A moment bootstrap for the ionic Hubbard model on the decorated honeycomb lattice at n = 1

Spin-½ electrons move on an infinite two-dimensional lattice with sites A, B, C, D and E in each cell. Each cell's bonds, with the far end's cell offset in brackets, are A–C, B–C, B–D, B–E, D–A(1,0), E–A(0,1). Coordination numbers are 3 for A and B, and 2 for C, D and E.

  H = −Σ_bonds t T_ij + Σ_sites [(U/2) q_i² + ε q_i],

with T_ij = Σ_σ (c†_iσ c_jσ + h.c.) and q_i = n_i − 1. Here t = 1 and U = 2; ε = −2 on A and B; ε = 2 on C, D and E. There is n = 1 electron per site, and e is the ground-state energy per site. Which families of operators raise the lower bound on e most?

Bounds on e are rounded outwards (lower ones down, upper ones up). Gaps and percentages come from the rounded bounds.

For any operators O_a, the matrix ⟨O_a† O_b⟩ is positive semidefinite. The expectation values (moments) of a ground state averaged over the symmetries of H obey this. So the least energy of all symmetric moments that do, and that have the given density, is a lower bound, which a sum of squares certifies. Sites are named by position, so B10 is site B of cell (1,0). The equations of motion
  [c↑(A11), H] = −[c↑(D01) + c↑(E10) + c↑(C11)] − 2 c↑(A11) + 2(n↓(A11) − ½) c↑(A11),
  [c↑(C00), H] = −[c↑(A00) + c↑(B00)] + 2 c↑(C00) + 2(n↓(C00) − ½) c↑(C00)
suggest which O to try.

Positive density matrices on single bonds, kept throughout, give e ≥ −2.21711. At that optimum the amplitudes g = ⟨c†_i↑ c_j↑⟩ around site A have Σg² = 3 × 0.422² ≈ 0.534, above Pauli's limit ⟨n↑⟩(1 − ⟨n↑⟩) = 0.715 × 0.285 ≈ 0.204. Operators are taken from windows: those of radius 0 to 4, counted in bonds, around the site A00 hold 1, 4, 7, 13 and 19 sites. Taking as O every c_i and c†_i in the largest window gives −1.55866. That optimum has Σg² = 3 × 0.234² ≈ 0.164. The site is empty, spin up, spin down or doubly occupied with probabilities 0, 0.228, 0.228 and 0.544, for which Cauchy–Schwarz allows 0.228(√0 + √0.544)² ≈ 0.124, so no state has these moments. Adding b_iσ = (2n_i,−σ − 1)c_iσ gives −1.50865. With windows of radius 0, 1, 2, 3 and 4 this bound is −2.21711, −1.54084, −1.53972, −1.50946 and −1.50865.

Upper bounds come from trial states. Uncorrelated sites, filled at random so as to minimize just the on-site terms, have energy −0.8. A Hartree–Fock state (local spins up to 0.18, a net spin of 0.10 per site) gives e ≤ −1.46088. Separate strips holding 17/18 of the bonds, in matrix-product states of bond dimension 120, give e ≤ −1.44144. A gap is the distance from a lower bound to −1.46088, relative to the energy −0.8 + 1.46088 = 0.66088 gained over the uncorrelated sites.

Each round now tries every remaining family and keeps the best. One-site operators fill the window of radius 4, and the others that of radius 3, which has 12 bonds. Here a pair i, j is a bond; a triple i, j, k is any three connected sites; l is two bonds from i; S is the spin. Adjoints and all spin components are included. The 4-site ρ is the density matrix of the sites B00 C00 D00 E00. A ground state also has ⟨[H, O]⟩ = 0, which is tried for number-conserving O of low degree whose equation needs no new moments. Trials above a size limit were skipped. Each entry is the rise of the rounded lower bound, in percent of the distance 0.04777 from −1.50865 to the upper bound, and 0 stands for anything under 0.05.
family | new moments at first | round 1 | round 2 | round 3 | round 4 | round 5 | round 6
{n_i, n_i², S_i, c†_i c_j} | 182 | 10.7 | 0 | 0.1 | 0.2 | 0.2 | 0.1
{c_i c_i, c_i c_j} | 60 | 6.0 | 0 | 0 | 0 | 0 | 0
q_i c_j | 119 | 10.4 | 4.0 | 3.1 | 2.4 | kept | kept
S_i c_j | 150 | 49.5 | kept | kept | kept | kept | kept
c†_i c_j c_j | 119 | 4.6 | 1.5 | 1.5 | 0.4 | 0.7 | not tried
S_i S_j | 31 | 0 | 0 | 0 | 0 | 0 | 0
S_i b_j | 150 | 18.7 | 3.1 | 3.6 | kept | kept | kept
c†_i c_j c_k | 834 | 12.8 | 5.0 | not tried | not tried | not tried | not tried
S_i c_l | 210 | 13.5 | 5.7 | kept | kept | kept | kept
4-site ρ | 195 | 28.0 | 2.5 | 1.8 | 1.5 | 1.1 | kept
⟨[H, O]⟩ = 0 | 0 | 3.1 | 0.2 | 0.3 | 0.2 | 0.1 | 0.2
Most of what 4-site ρ offered in round 1 is also supplied by S_i c_j. Most of what S_i b_j offered in round 1 is also supplied by S_i c_j.

In the ladder each row adds to those above it. The last columns are some uncertified means at one optimum. Sums and limits use their unrounded values.
added | moments | largest matrix | seconds for this solve alone | lower bound | gap | q_i on A and B | q_i² on C, D and E | q_i on C, D and E | T_ij | S_i·S_j | Σg² | its Cauchy–Schwarz limit
bonds only | 14 | 4 | <0.1 | −2.21711 | 114% | 0.429 | 0.464 | −0.286 | 1.688 | −0.319 | 0.534 | 0.200
c_i | 32 | 19 | <0.1 | −1.55866 | 15% | 0.544 | 0.363 | −0.363 | 0.936 | −0.260 | 0.164 | 0.124
b_i | 76 | 38 | <0.1 | −1.50865 | 7.2% | 0.619 | 0.445 | −0.413 | 0.871 | −0.209 | 0.142 | 0.149
S_i c_j | 226 | 62 | 0.2 | −1.48499 | 3.6% | 0.640 | 0.479 | −0.427 | 0.850 | −0.084 | 0.135 | 0.145
S_i c_l | 563 | 92 | 1 | −1.48226 | 3.2% | 0.644 | 0.485 | −0.429 | 0.847 | −0.081 | 0.135 | 0.144
S_i b_j | 944 | 116 | 3 | −1.48054 | 3.0% | 0.645 | 0.488 | −0.430 | 0.846 | −0.081 | 0.134 | 0.144
q_i c_j | 1235 | 140 | 4 | −1.47941 | 2.8% | 0.645 | 0.489 | −0.430 | 0.846 | −0.081 | 0.134 | 0.144
4-site ρ | 1393 | 140 | 6 | −1.47890 | 2.7% | 0.646 | 0.490 | −0.430 | 0.845 | −0.083 | 0.134 | 0.144
⟨[H, O]⟩ = 0 | 1393 | 140 | 8 | −1.47882 | 2.7% | 0.649 | 0.491 | −0.433 | 0.842 | −0.082 | 0.133 | 0.143
A spin with three neighbours has Σ_j S_i·S_j ≥ −1.25. In the row 'b_i', site A holds a spin with probability 0.349, which allows −0.436, yet the sum is −0.628. The later rows respect this to 0.01 at that site.

From the bound −1.47882 after round 6, leaving out c_i costs 0.03506; b_i costs 0.01752; S_i c_j costs 0.00834; S_i c_l costs 0.00209; S_i b_j costs 0.00104; q_i c_j costs 0.00091; 4-site ρ costs 0.00053; ⟨[H, O]⟩ = 0 costs 0.00008.

The gap 0.01794 of the best bound splits among the terms of H by the difference of their uncertified means:
term | coefficient per site | mean in the bound | in the best trial state | part of the gap
q_i² on A and B | 0.4 | 0.6897 | 0.7223 | 0.0130
q_i on A and B | −0.8 | 0.6494 | 0.6685 | −0.0153
q_i² on C, D and E | 0.6 | 0.4911 | 0.5326 | 0.0249
q_i on C, D and E | 1.2 | −0.4330 | −0.4456 | −0.0151
T_ij | −1.2 | 0.8419 | 0.8332 | 0.0104

Result: −1.47882 ≤ e ≤ −1.46088, a gap of 2.7%.